The vorticity at which a superconducting ring nucleates in a non-uniform field

The linearized Ginzburg–Landau operator H = (−i∇ − A)² acts on the continuum ring 1/2 < r < 1, with ∂ψ/∂r = 0 at r = 1/2 and ∂ψ/∂r = −½ψ at r = 1. The field is B = 2 + 8r², in the hole too, so A_φ = r + 2r³. Which angular factor e^(imφ) has the lowest level E, and what is E?

Bounds are rounded outwards (lower ones down, upper ones up). Gaps come from the printed numbers.

The enclosed flux is Φ = r² + 2r⁴ quanta, and sector m has the potential (m − Φ)²/r². Since 0.375 ≤ Φ ≤ 3, any m < 0 or m > 3 has a higher potential everywhere than the nearer of those two, and can't be lowest. Put r = 1/2 + ½x and call the radial function f(x). For f > 0 obeying the boundary conditions, a sector's lowest level lies within the range of Hf/f (Barta). When its numerator and denominator are expanded in x^j(1 − x)^(n − j), with n the larger degree, Hf/f is a weighted mean of the ratios of their coefficients. Numerical solutions suggest separating the sectors at 2.9.

m = 1: Hf = [−(64 + 128x + 64x²)f″ − (64 + 64x)f′ + (25 − 80x − 16x² + 88x³ + 118x⁴ + 80x⁵ + 32x⁶ + 8x⁷ + x⁸)f]/(16 + 32x + 16x²), with f′(1) = −(1/4)f(1) and f′(0) = 0.
  f = 14 − 5x³ + 3x⁴, f′ = −15x² + 12x³,
  Hf/f = (350 + 800x + 2272x² − 1389x³ − 945x⁴ + 960x⁵ − 40x⁶ − 214x⁷ − 32x⁸ + 80x⁹ + 56x¹⁰ + 19x¹¹ + 3x¹²)/(224 + 448x + 224x² − 80x³ − 112x⁴ + 16x⁵ + 48x⁶).
The ratios are 350/224 ≈ 1.56, 5000/3136 ≈ 1.59, 34172/19936 ≈ 1.71, 142331/76080 ≈ 1.87, 394044/194048 ≈ 2.03, 757236/348368 ≈ 2.17, 1033664/451296 ≈ 2.29, 1011116/425104 ≈ 2.38, 705104/289120 ≈ 2.44, 342656/138608 ≈ 2.47, 110400/44544 ≈ 2.48, 21312/8640 ≈ 2.47, 1920/768 ≈ 2.50, all below 2.9.

m = 0: Hf = [−(64 + 64x)f″ − 64f′ + (9 + 39x + 73x² + 79x³ + 55x⁴ + 25x⁵ + 7x⁶ + x⁷)f]/(16 + 16x).
  f = 5 − 2x² + x³, f′ = −4x + 3x²,
  Hf/f = (301 + 323x − 229x² + 326x³ + 168x⁴ + 40x⁵ + 4x⁶ + 10x⁷ + 11x⁸ + 5x⁹ + x¹⁰)/(80 + 80x − 32x² − 16x³ + 16x⁴).
The ratios are 301/80 ≈ 3.76, 3333/880 ≈ 3.79, 16223/4288 ≈ 3.78, 46242/12208 ≈ 3.79, 86380/22528 ≈ 3.83, 111620/28208 ≈ 3.96, 102012/24320 ≈ 4.19, 65624/14288 ≈ 4.59, 28592/5488 ≈ 5.21, 7648/1248 ≈ 6.13, 960/128 ≈ 7.50, all above 2.9.

m = 2: Hf = [−(64 + 128x + 64x²)f″ − (64 + 64x)f′ + (169 − 208x − 144x² + 24x³ + 102x⁴ + 80x⁵ + 32x⁶ + 8x⁷ + x⁸)f]/(16 + 32x + 16x²).
  f = 23 + 20x² − 32x³ + 15x⁴ − 2x⁵, f′ = 40x − 96x² + 60x³ − 10x⁴,
  Hf/f = (1327 − 176x + 14148x² − 14904x³ − 943x⁴ + 6670x⁵ + 264x⁶ − 832x⁷ − 415x⁸ + 132x⁹ + 84x¹⁰ + 24x¹¹ − x¹² − 2x¹³)/(368 + 736x + 688x² + 128x³ − 464x⁴ − 64x⁵ + 176x⁶ − 32x⁷).
The ratios are 1327/368 ≈ 3.61, 17075/5520 ≈ 3.09, 115542/38224 ≈ 3.02, 508630/161520 ≈ 3.15, 1538242/463696 ≈ 3.32, 3282652/952976 ≈ 3.44, 5037776/1439760 ≈ 3.50, 5629608/1616720 ≈ 3.48, 4603864/1348096 ≈ 3.42, 2743584/824096 ≈ 3.33, 1170112/359008 ≈ 3.26, 342144/105600 ≈ 3.24, 62208/18816 ≈ 3.31, 5376/1536 ≈ 3.50, all above 2.9.

m = 3: Hf = [−(64 + 128x + 64x²)f″ − (64 + 64x)f′ + (441 − 336x − 272x² − 40x³ + 86x⁴ + 80x⁵ + 32x⁶ + 8x⁷ + x⁸)f]/(16 + 32x + 16x²).
  f = 4 + x² − x³, f′ = 2x − 3x²,
  Hf/f = (1636 − 1344x + 57x² − 361x³ + 408x⁴ + 552x⁵ + 254x⁶ + 26x⁷ − 44x⁸ − 24x⁹ − 7x¹⁰ − x¹¹)/(64 + 128x + 80x² + 16x³ − 16x⁴ − 16x⁵).
The ratios are 1636/64 ≈ 25.56, 16652/832 ≈ 20.01, 76597/4880 ≈ 15.70, 209612/17056 ≈ 12.29, 378172/39472 ≈ 9.58, 471680/63488 ≈ 7.43, 416244/72368 ≈ 5.75, 263408/58400 ≈ 4.51, 121152/32656 ≈ 3.71, 40832/12032 ≈ 3.39, 9536/2624 ≈ 3.63, 1152/256 ≈ 4.50, all above 2.9.

So the ground state has m = 1. Polynomials fitted to flatten Hf/f about the numerical energies, checked exactly, for it and for m = 2, which lies about 1.14 higher:
degree | E ≥ | E ≤ | m = 2 level ≥ | ≤ | E's gap/splitting | seconds
3 | 1.4 | 3.9 | 1.7 | 7.0 | 2.2 | 0.01
4 | 2.167 | 2.245 | 2.99 | 3.76 | 0.068 | 0.02
6 | 2.196 | 2.209 | 3.29 | 3.40 | 0.011 | 0.02
8 | 2.20166 | 2.20211 | 3.3400 | 3.3454 | 3.9e-4 | 0.03
11 | 2.2018777 | 2.2018848 | 3.342597 | 3.342663 | 6.2e-6 | 0.04

The candidate sectors' lowest levels are about 4.624 (m = 0), 2.202 (m = 1), 3.343 (m = 2) and 7.480 (m = 3). The commutator bound H ≥ B would claim 4, which is false here: it omits a boundary term.

The lowest sector as B is scaled:
factor | m | lower | upper
0.3 | 0 | 1.5478 | 1.5479
0.55 | 1 | 1.7515 | 1.7516
0.85 | 1 | 1.9024 | 1.9025
1 | 1 | 2.2018 | 2.2019
1.1 | 1 | 2.4798 | 2.4799